A particle in a floor plan of twelve rectangles

· A · · ·
· B C · ·
D E F G H
I J K L ·

The columns are 3, 4, 4, 2 and 3 wide, and the rows, from the top, 2, 1, 4 and 4 high. Bound the lowest eigenvalue λ of the continuum −∇² in the lettered region, with ψ = 0 on its walls. How is the kinetic energy shared between the directions?

Bounds, including the ranges in percent, are rounded outwards (lower ones down, upper ones up). Gaps and those ranges come from the printed bounds.

Enlarging the region lowers λ, so the enclosing 16×11 box gives λ ≥ π²(1/256 + 1/121) ≥ 0.1201. Rounding it into a disc of the same area 132 also lowers it (Faber–Krahn), so λ ≥ 2.4048²π/132 ≥ 0.1376. Along a wall-to-wall chord of length ℓ, the kinetic energy is at least π²/ℓ² per unit probability. Summed over the axis-parallel chords through a point, 1/ℓ² is 1/256 + 1/121 = 377/30976 in E; 1/169 + 1/121 = 290/20449 in J; 1/256 + 1/81 = 337/20736 in F; 1/169 + 1/81 = 250/13689 in K; 1/256 + 1/64 = 5/256 in D and G; 1/169 + 1/64 = 233/10816 in I and L; and no less in A, B, C and H. So λ ≥ 377π²/30976 ≥ 0.1201.

The inscribed 13×8 rectangle DEFGIJKL gives λ ≤ 233π²/10816 ≤ 0.2127. A better trial state mixes the normalized ground states of three rectangles, each extended by zero: u₁ on DEFGIJKL (13×8, level 0.2127), u₂ on BCEFJK (8×9, level 0.2761) and u₃ on ABEJ (4×11, level 0.6985). Where they overlap, (∫uᵢuⱼ, ∫∇uᵢ·∇uⱼ) is (0.886, 0.160) for u₁u₂; (0.562, 0.0788) for u₁u₃; (0.565, 0.134) for u₂u₃. These are rounded to the safe side, and ψ = 10u₁ + 3u₂ + u₃ has ∫ψ² ≥ 177.79 and ∫|∇ψ|² ≤ 36.4334, so λ ≤ 0.2050.

Hersch's method gives each shared edge its own number p, and adds p∫ψ² over that edge to the energy on one side and −p∫ψ² on the other, which changes nothing in total. Each rectangle then separates into intervals with these Robin coefficients at their ends (∞ at walls), and λ is at least the lowest rectangle's level. The table gives each interval's two coefficients and its ground state, with rounded constants and coordinates measured within the rectangle, and adds up the exact levels, each rounded down.

rectangle | x ends: ground state | y ends: ground state | level ≥
A | (∞, ∞): sin(πx/4) | (−0.767, ∞): sinh(0.668(2−y)) | 0.6168 − 0.4459 = 0.1709
B | (∞, 0.42): sin(0.555x) | (−0.518, 0.767): sinh(0.370(1−y) + 0.53) | 0.3077 − 0.1371 = 0.1706
C | (−0.42, ∞): sinh(0.382(4−x)) | (−0.892, ∞): sin(0.563(1−y)) | −0.1462 + 0.3170 = 0.1708
D | (∞, −0.36): sinh(0.165x) | (0.093, ∞): sin(0.444(4−y)) | −0.0271 + 0.1973 = 0.1702
E | (0.36, 0.043): cos(0.271x − 0.93) | (0.068, 0.518): sin(0.311(4−y) + 0.54) | 0.0733 + 0.0968 = 0.1701
F | (−0.043, 0.374): sin(0.213(4−x) + 0.52) | (0.079, 0.892): sin(0.353(4−y) + 0.38) | 0.0455 + 0.1248 = 0.1703
G | (−0.374, 0.693): sinh(0.287(2−x) + 0.44) | (0.237, ∞): sin(0.503(4−y)) | −0.0826 + 0.2528 = 0.1702
H | (−0.693, ∞): sinh(0.668(3−x)) | (∞, ∞): sin(πy/4) | −0.4467 + 0.6168 = 0.1701
I | (∞, −0.264): sin(0.258x) | (∞, −0.093): sin(0.323y) | 0.0665 + 0.1040 = 0.1705
J | (0.264, 0.012): cos(0.228x − 0.86) | (∞, −0.068): sin(0.344y) | 0.0519 + 0.1182 = 0.1701
K | (−0.012, 0.388): sin(0.241(4−x) + 0.56) | (∞, −0.079): sin(0.335y) | 0.0581 + 0.1120 = 0.1701
L | (−0.388, ∞): sin(0.401(2−x)) | (∞, −0.237): sin(0.0982y) | 0.1606 + 0.0096 = 0.1702

Hence λ ≥ 0.1701, set by E, H, J and K. Subdividing tightens this. Each row below uses the optimal p on its grid for the lower bound, and Rayleigh–Ritz with piecewise biquadratic functions for the upper one. Graded parts grow as 1:3:5:… from both ends.

parts per side | numbers p | functions | lower | upper | gap/upper | time
1 | 15 | 31 | 0.1702 | 0.1792 | 5.0% | 6 ms
2 equal | 78 | 157 | 0.1724 | 0.1774 | 2.8% | 20 ms
4 equal | 348 | 697 | 0.1744 | 0.1769 | 1.4% | 30 ms
8 equal | 1464 | 2929 | 0.1755 | 0.1767 | 0.68% | 0.1 s
8 graded | 1464 | 2929 | 0.17602 | 0.17652 | 0.28% | 0.1 s
16 graded | 6000 | 12001 | 0.17635 | 0.17650 | 0.085% | 0.6 s

The certificate's 0.1701 closes 84% of the gap between Faber–Krahn's 0.1376 and the upper bound 0.17650.

Let T be the ground state's kinetic energy along the x axis. Multiplying that term by t is the same as dividing lengths along the axis by √t, and the new level is at most 0.17650 + (t − 1)T.

t | lower | upper | hence
0.25 | 0.12495 | 0.12516 | T ≤ 0.0688
0.64 | 0.15384 | 0.15407 | T ≤ 0.0630
0.81 | 0.16468 | 0.16492 | T ≤ 0.0623
1.21 | 0.18860 | 0.18887 | T ≥ 0.0576
1.44 | 0.20174 | 0.20203 | T ≥ 0.0573
4 | 0.33643 | 0.33694 | T ≥ 0.0533

With 0.17635 ≤ λ ≤ 0.17650, T is 32% to 36% of λ along x (the best trial state has 33.9%).